Cutting a 12-site piece of the triangular lattice into fragments: lower bounds in the Hubbard model

The sites, with one orbital each, lie on a triangular grid:

 1   2   3   4   5       6   7
   8       9      10  11  12

The 15 nearest-neighbour bonds are 1–2–3–4–5, 6–7, 10–11–12, 1–8, 2–8, 3–9, 4–9, 5–10, 6–11, 6–12 and 7–12. The Hamiltonian is H = −t Σ hᵢⱼ + Σ εᵢnᵢ + U Σ nᵢ↑nᵢ↓, where hᵢⱼ = Σσ (c†ᵢσ cⱼσ + h.c.) hops along a bond. Here t = 1 and U = 8, so energies are in units of t. The site energy εᵢ is 1 on site 7, and 0 elsewhere.

We bound E₀, the lowest energy of this finite lattice model with 11 electrons, using interacting pieces of at most six sites.

Bounds are rounded outwards (lower ones down, upper ones up). Gaps and percentages come from the printed numbers.

From above, the best determinant found gives −3.779 and a Lanczos vector of spin 1/2 over 731,808 determinants gives E₀ ≤ −5.453, with a hopping energy of −9.41. For a lower bound, put xᵢ = nᵢ − 1 and qᵢ = xᵢ²/2. Since Σxᵢ = −1, the on-site terms equal 8Σqᵢ + x₇ − 3, and any multiple μ(Σxᵢ + 1) can be subtracted. If H is cut into pieces, E₀ is at least the sum of their lowest eigenvalues, each taken over all electron numbers N and spins S (Anderson's bound).

Start with the bonds. Each term is shared equally among those of the 15 pieces that contain it. Here μ = −3.6, which leaves a constant of 0.6. Like pieces share a row.

piece | how many | N, S | energy ≥
−h₁₂ + 4q₁ + (8/3)q₂ + 1.8x₁ + 1.2x₂ | 6 | 2, 0 | −0.953
−h₁₈ + 4(q₁ + q₈) + 1.8(x₁ + x₈) | 2 | 2, 0 | −0.829
−h₂₃ + (8/3)(q₂ + q₃) + 1.2(x₂ + x₃) | 5 | 2, 0 | −1.071
−h₆₇ + (8/3)q₆ + 4q₇ + 1.2x₆ + 2.3x₇ | 2 | 1, 1/2 | −1.107

So E₀ ≥ 0.6 − 6×0.953 − 2×0.829 − 5×1.071 − 2×1.107 = −14.345. The pieces' ground states disagree: ⟨q₆⟩ is 0.111 in {6, 11} but 0.197 in {6, 7} (the symmetry-averaged trial state has 0.164). Moving a little of a term to the piece where it contributes the higher energy raises the sum.

The next table tunes the shares, then adds a free-electron piece that spans the whole graph (its minimum is −Σ|one-electron levels|), and then lets overlapping pieces trade terms Sᵢ·Sⱼ, xᵢxⱼ and longer hops that cancel in the sum. Each entry has its own tuned μ. A piece that lies inside a larger one is dropped.

pieces | how many | sites in each | equal | tuned | free piece | trades | gap/hopping energy | seconds
bonds | 15 | 2 | −14.330 | −14.040 | −11.654 | −11.654 | 66% | 1.1
stars (a site and its neighbours) | 7 | 3–4 | −7.060 | −6.194 | −6.194 | −6.153 | 7.4% | 1.7
connected triples | 16 | 3 | −10.005 | −7.531 | −7.529 | −7.459 | 21% | 2.1
connected sets of four | 17 | 4 | −9.669 | −6.100 | −6.100 | −6.053 | 6.4% | 5.4
bonds with all their neighbours | 6 | 4–6 | −6.676 | −5.800 | −5.800 | −5.761 | 3.3% | 8.8

For the bonds with all their neighbours, the three steps remove 72%, 0% and 3% of the equal shares' gap.

Here is a whole certificate on the bonds with all their neighbours, with the shares from the column “tuned” rounded. Here μ = −1.62, which leaves a constant of −1.38. A piece's slack is its mean in the trial state less its bound.

piece | copies | N, S | energy ≥ | slack
−(h₁₂ + h₁₈ + h₂₈) − 0.99h₂₃ − 0.59h₃₄ − 0.71h₃₉ − 0.35h₄₉ + 8(q₁ + q₈) + 7.96q₂ + 7.14q₃ + 1.41q₄ + 3.9q₉ + 1.62(x₁ + x₈) + 1.61x₂ + 1.48x₃ + 0.29x₄ + 0.8x₉ | 1 | 6, 0 | −1.551 | 0.051
−0.01h₂₃ − 0.03(h₃₄ + h₄₉) − 0.02(h₃₉ + h₄₅) + 0.04q₂ + 0.14q₃ + 0.28q₄ + 0.06q₅ + 0.24q₉ + 0.01x₂ + 0.02x₃ + 0.05(x₄ + x₉) + 0.03x₅ | 1 | 4, 0 | −0.032 | 0.006
−0.38h₃₄ − 0.27h₃₉ − 0.68h₄₅ − 0.62h₄₉ − 0.24h₅,₁₀ + 0.72q₃ + 5.68q₄ + 3.62q₅ + 3.86q₉ + 0.5q₁₀ + 0.12x₃ + 1.01x₄ + 0.74x₅ + 0.77x₉ + 0.18x₁₀ | 1 | 4, 0 | −0.709 | 0.093
−0.3h₄₅ − 0.76h₅,₁₀ − 0.56h₁₀,₁₁ + 0.63q₄ + 4.31q₅ + 6.57q₁₀ + 1.21q₁₁ + 0.27x₄ + 0.85x₅ + 1.32x₁₀ + 0.59x₁₁ | 1 | 3, 1/2 | −0.662 | 0.130
−0.01h₁₀,₁₁ + 0.01(q₅ + q₆ + q₁₂) + 0.05q₁₀ + 0.03q₁₁ + 0.01(x₁₀ + x₁₁) | 1 | 5, 1/2 or 5, 3/2 | −0.009 | 0.009
−(h₆₇ + h₆,₁₁ + h₆,₁₂ + h₇,₁₂ + h₁₁,₁₂) − 0.43h₁₀,₁₁ + 7.99(q₆ + q₁₂) + 8q₇ + 0.88q₁₀ + 6.76q₁₁ + 1.62(x₆ + x₁₂) + 2.62x₇ + 0.11x₁₀ + 1.02x₁₁ | 1 | 4, 0 | −1.476 | 0.076

So E₀ ≥ −1.38 − 1.551 − 0.032 − 0.709 − 0.662 − 0.009 − 1.476 = −5.819. The slacks add up to 0.365, which is this certificate's gap up to rounding, and 36% of that lies in the piece on {4, 5, 10, 11}. The best entry in the table of all the cuts gives −5.761 ≤ E₀ ≤ −5.453.